Building a superpotential for a spiked oscillator, one function at a time

In the continuum in three dimensions, H = −∇² + V(r) (ħ = 1, mass ½), with V(r) = r² + 10/r^(5/2). Bound the lowest level E with ℓ = 0 and with ℓ = 1 by factorizing H. Errors are relative to the kinetic energy.

Bounds are rounded outwards (lower ones down, upper ones up). Errors come from the printed numbers, unless stated otherwise; those marked "under" are worst cases, rounded up.

For ℓ = 0 and any φ(r), let A = d/dr − 1/r + φ. On reduced radial functions H = A†A + L, where L = V + φ′ + 2φ/r − φ², so E ≥ inf L (Barta), as A†A ≥ 0. If the solution of Au = 0 has a finite norm and energy, it gives the upper bound ⟨L⟩. Maximizing inf L is a convex problem. Of 34 candidate terms, each step adds the one that does best and can be rounded and proved in interval arithmetic, with near ties going to the shorter formula. A few of the others, picked by rank, are compared with it, using unrounded and uncertified optima. The tables give each step's bounds, L at a few radii, and the time to round and prove the lower bound. Errors are measured from the middle of the node count's interval.

1. Alone, r leaves an error of 133%. Using r/√(25 + r²) instead would make it about the same, and using r/(25 + r²) instead would make it 1.1 times as large. With φ = 0.4r, L = 10/r^(5/2) + 1.2 + 0.84r² ≥ 6.22, tightest at r ≈ 1.8. Here u = r exp(−0.2r²).
2. Adding 1/r^(5/4) removes 98% of the error. That gain would be 98% as large with e^(−r), 67% with 1/√r and 20% with √r. With φ = 0.95r − 2.91/r^(5/4), L = 1.5319/r^(5/2) − 2.1825/r^(9/4) + 5.529/r^(1/4) + 2.85 + 0.0975r² ≥ 7.701, tightest at r ≈ 2.0. Here u = r exp(−11.64/r^(1/4) − 0.475r²).
3. Adding r e^(−0.5r) removes 99% of the error. That gain would be about as large with r/(4 + r²), 94% with a constant and 58% with √r. With φ = 0.98875r − 2.8899/r^(5/4) − 0.1163r e^(−0.5r), L = 1.64847799/r^(5/2) − 2.167425/r^(9/4) + 5.71477725/r^(1/4) + 2.96625 + 0.0223734375r² − 0.67219074e^(−0.5r)/r^(1/4) − 0.3489e^(−0.5r) + 0.05815r e^(−0.5r) + 0.22998325r²e^(−0.5r) − 0.01352569r²e^(−r) ≥ 7.73462, tightest at r ≈ 1.9.
4. Adding e^(−2r) removes 77% of the error. That gain would be 94% as large with r/(4 + r²). With φ = 0.9879r − 2.9077/r^(5/4) − 0.10614r e^(−0.5r) + 0.0942e^(−2r), φ′ = 0.9879 + 3.634625/r^(9/4) + 0.05307(r − 2)e^(−0.5r) − 0.1884e^(−2r) and L ≥ 7.735, tightest at r ≈ 1.2 and 1.9.
5. Adding r/√(4 + r²) removes 65% of the error. That gain would be 99% as large with r e^(−r). With φ = 0.998r − 2.931/r^(5/4) − 0.0536r e^(−0.5r) + 0.1885e^(−2r) − 0.07187r/√(4 + r²), φ′ = 0.998 + 3.66375/r^(9/4) + 0.0268(r − 2)e^(−0.5r) − 0.377e^(−2r) − 0.28748/(4 + r²)^(3/2) and L ≥ 7.735072, tightest at r ≈ 1.7 and 2.6.

A validated node count gives 7.73511110 < E < 7.73511111, with a kinetic energy near 1.14.
step | lower | error | upper | error | L(0.9) | L(1.5) | L(2) | L(2.5) | L(3) | time
1 | 6.22 | 133% | 17.37 | 845% | 14.89 | 6.72 | 6.33 | 7.46 | 9.40 | 10 ms
2 | 7.701 | 3.0% | 7.73538 | 0.024% | 7.833 | 7.745 | 7.701 | 7.734 | 7.843 | 40 ms
3 | 7.73462 | 0.043% | 7.73511126 | 0.000014% | 7.73485 | 7.73537 | 7.73464 | 7.73532 | 7.73556 | 90 ms
4 | 7.735 | 0.0097% | 7.73511123 | 0.000011% | 7.73700 | 7.73506 | 7.73501 | 7.73503 | 7.73508 | 0.2 s
5 | 7.735072 | 0.0034% | 7.735111115 | under 2×10⁻⁶% | 7.735093 | 7.735095 | 7.735085 | 7.735077 | 7.735162 | 0.2 s

Refitting without one term multiplies the final unrounded error by 250 (r), 330 (1/r^(5/4)), 99 (r e^(−0.5r)), 5.1 (e^(−2r)) and 2.7 (r/√(4 + r²)). At step 5 the dual optimum (uncertified), the lowest-energy distribution that these terms can't rule out, puts probabilities 0.04, 0.60 and 0.36 at r ≈ 0.935, 1.69 and 2.59. Its ⟨r⟩ ≈ 1.98 and ⟨V⟩ ≈ 6.59 compare with the true 1.98 and 6.59.

For ℓ = 1, L = V + φ′ + 4φ/r − φ².

1. Alone, r leaves an error of 60%. Using r/√(25 + r²) instead would make it 1.1 times as large, and using r/(25 + r²) instead would make it 1.2 times as large. With φ = 0.6r, L = 10/r^(5/2) + 3 + 0.64r² ≥ 7.31, tightest at r ≈ 1.9. Here u = r² exp(−0.3r²).
2. Adding 1/r^(5/4) removes 99.6% of the error. That gain would be 96% as large with e^(−r). With φ = 0.9816r − 2.206/r^(5/4), L = 5.133564/r^(5/2) − 6.0665/r^(9/4) + 4.3308192/r^(1/4) + 4.908 + 0.03646144r² ≥ 8.3262, tightest at r ≈ 2.3. Here u = r² exp(−8.824/r^(1/4) − 0.4908r²).
3. Adding r e^(−2r) removes 82% of the error. That gain would be 64% as large with r e^(−0.04r²). With φ = 0.9884r − 2.2734/r^(5/4) + 0.403r e^(−2r), L = 4.83165244/r^(5/2) − 6.25185/r^(9/4) + 4.49405712/r^(1/4) + 4.942 + 0.02306544r² + 1.8323604e^(−2r)/r^(1/4) + 2.015e^(−2r) − 0.806r e^(−2r) − 0.7966504r²e^(−2r) − 0.162409r²e^(−4r) ≥ 8.32973, tightest at r ≈ 1.5 and 2.6.

A validated node count gives 8.33052730 < E < 8.33052731, with a kinetic energy near 1.70.
step | lower | error | upper | error | L(1) | L(1.5) | L(2) | L(2.6) | L(3) | time
1 | 7.31 | 60% | 9.27 | 55% | 13.64 | 8.07 | 7.33 | 8.24 | 9.40 | 7 ms
2 | 8.3262 | 0.25% | 8.330542 | 0.00086% | 8.3423 | 8.3300 | 8.3278 | 8.3293 | 8.3440 | 50 ms
3 | 8.32973 | 0.047% | 8.3305291 | 0.00011% | 8.33974 | 8.32975 | 8.33015 | 8.32977 | 8.33114 | 90 ms

At step 3 the dual optimum (uncertified), the lowest-energy distribution that these terms can't rule out, puts probabilities 0.53 and 0.47 at r ≈ 1.55 and 2.59. Its ⟨r⟩ ≈ 2.04 and ⟨V⟩ ≈ 6.63 compare with the true 2.05 and 6.63.

These factorizations alone put the excitation energy between 0.59461 and 0.59546.